Replacing the long-range repulsion in a C₁₂H₈ hydrocarbon with three squares by a short-range lower bound

The molecule is C₁₂H₈, with the SMILES C=CC1=C2C3=C(C=C3)C2=C1C=C. Its 12 carbons, numbered in that order, have one π orbital each, and the 14 bonds are 1–2–…–8, 9–10–11–12, 3–10, 4–9, 5–8 and 6–9. The Hamiltonian is H = −t Σ hᵢⱼ + U Σ nᵢ↑nᵢ↓ + Σ Vᵢⱼ(nᵢ − 1)(nⱼ − 1), where hᵢⱼ = Σσ (c†ᵢσ cⱼσ + h.c.) hops along a bond. Here t = 2.4 eV and U = 11.26 eV. The geometry is idealized as flat, with bonds of 1.4 Å, regular rings, radial bonds from the rings and 120° angles in the chains; 1–2–3–10 and 3–10–11–12 are trans. The last sum has each pair of atoms once. At r Å apart, Vᵢⱼ is Ohno's form U/√(1 + (Ur/14.4)²) rounded to 0.01 eV, which at the shortest distances gives 7.59 eV at 1.40 Å, 6.11 eV at 1.98 Å and 5.25 eV at 2.425 Å.

E₀ is the lowest energy of this finite Pariser–Parr–Pople model with 12 π electrons. How much of the repulsion can a short-range model keep, while staying below it as an operator?

Bounds are rounded outwards (lower ones down, upper ones up), and the uniform repulsion W is rounded down. Errors come from the printed numbers.

Up to one-body terms the repulsion is ½Σᵢⱼ Vᵢⱼnᵢnⱼ, with Vᵢᵢ = U. Its rows for inequivalent atoms are:
atom 1: 11.26, 7.59, 5.25, 4.30, 3.31, 2.75, 2.31, 2.61, 3.24, 3.60, 2.93, 2.32
atom 2: 7.59, 11.26, 7.59, 4.99, 3.49, 3.09, 2.46, 2.65, 3.98, 4.99, 3.98, 2.93
atom 3: 5.25, 7.59, 11.26, 7.59, 4.68, 4.26, 3.12, 3.28, 6.11, 7.59, 4.99, 3.60
atom 4: 4.30, 4.99, 7.59, 11.26, 7.59, 6.11, 4.26, 4.68, 7.59, 6.11, 3.98, 3.24
atom 5: 3.31, 3.49, 4.68, 7.59, 11.26, 7.59, 6.11, 7.59, 6.11, 4.26, 3.09, 2.75
atom 7: 2.31, 2.46, 3.12, 4.26, 6.11, 7.59, 11.26, 7.59, 4.68, 3.28, 2.65, 2.61

Put xᵢ = nᵢ − 1, so that Σxᵢ = 0; all eigenvalues below are on such neutral vectors. If V − W is positive semidefinite on them, dropping ½x·(V − W)x can only lower the energy. This is Onsager's argument, and it leaves the repulsion W and a one-body potential. The simpler model's ground state, tried in the full H, also gives an upper bound. A uniform on-site W can be as large as V's least eigenvalue, 1.503 eV, whose charge pattern is (0.06, −0.17, 0.38, −0.41, 0.35, −0.35, 0.18, −0.18, 0.41, −0.38, 0.17, −0.06). With W = 1.5 eV, the dropped term's mean in H's numerical ground state is spread over V's eigenvectors as follows.

eigenvalue v | ⟨x²⟩ along it | ½(v − 1.5)⟨x²⟩
1.503 | 0.7896 | 0.001
2.064 | 0.5774 | 0.163
2.370 | 0.5446 | 0.237
3.158 | 0.4902 | 0.406
3.345 | 0.5449 | 0.503
4.204 | 0.4685 | 0.633
5.663 | 0.3215 | 0.669
5.802 | 0.2573 | 0.553
10.512 | 0.1717 | 0.774
14.168 | 0.0806 | 0.511
19.456 | 0.0830 | 0.745

A small semidefinite program then chooses, for each of three ranges, a W that is positive semidefinite on neutral vectors and makes that mean nearly least, and V − W ⪰ 0 is checked exactly after rounding. The table has one entry of each symmetry class where some W isn't 0.

atom or pair | V | W on-site | W up to one bond | W up to two bonds
1 | 11.26 | 4.81 | 6.52 | 7.20
2 | 11.26 | 1.17 | 5.23 | 6.40
3 | 11.26 | 1.38 | 3.25 | 5.89
4 | 11.26 | 1.16 | 3.77 | 4.81
5 | 11.26 | 1.29 | 3.51 | 6.38
7 | 11.26 | 2.32 | 5.75 | 7.83
1–2 | 7.59 | 0 | 2.53 | 3.44
2–3 | 7.59 | 0 | 1.21 | 2.90
3–4 | 7.59 | 0 | 0.87 | 2.21
3–10 | 7.59 | 0 | 0.77 | 2.39
4–5 | 7.59 | 0 | 1.26 | 2.08
4–9 | 7.59 | 0 | 0.96 | 1.80
5–6 | 7.59 | 0 | 0.03 | 2.90
5–8 | 7.59 | 0 | 1.36 | 3.69
7–8 | 7.59 | 0 | 2.45 | 4.33
1–3 | 5.25 | 0 | 0 | 1.35
2–4 | 4.99 | 0 | 0 | 0.26
2–10 | 4.99 | 0 | 0 | 0.49
3–5 | 4.68 | 0 | 0 | 0.35
3–9 | 6.11 | 0 | 0 | 0.90
4–6 | 6.11 | 0 | 0 | 0.94
4–8 | 4.68 | 0 | 0 | 0.25
5–7 | 6.11 | 0 | 0 | 2.28

Each interacting model's energy is certified by Barta's inequality in Lieb's cone of spin-reflection-positive states, in about 15 s. The best determinant found, which breaks spin symmetry with |n↑ − n↓| up to 0.48, gives −24.623 eV, which is 1.880 eV above the last row's upper bound. Errors are measured from that bound, as shares of this correlation energy.

W | largest eigenvalue of V − W | dropped term's mean in H's state | Σ⟨nᵢ↑nᵢ↓⟩ in the simpler model | E₀ ≥ | E₀ ≤ | lower bound's error
none (Hartree) | 19.46 | 8.442 | 3.00 | −37.129 | −23.673 | 565%
uniform on-site | 17.96 | 5.195 | 2.70 | −32.857 | −24.811 | 338%
on-site | 17.49 | 4.263 | 2.55 | −31.700 | −25.115 | 276%
up to one bond | 11.97 | 1.817 | 2.37 | −28.562 | −26.194 | 110%
up to two bonds | 4.80 | 0.724 | 2.23 | −27.265 | −26.462 | 41%
all of V | 0.00 | 0.000 | 2.16 | −26.504 | −26.503 | –

Cutting V off in the fluctuations x, while keeping the one-body potential, isn't safe. Taking U alone or U and the bonds' Vᵢⱼ as W leaves least eigenvalues of −9.76 and −10.79 eV in V − W, and gives energies of about −15.712 and −49.168 eV, the first of which is above E₀.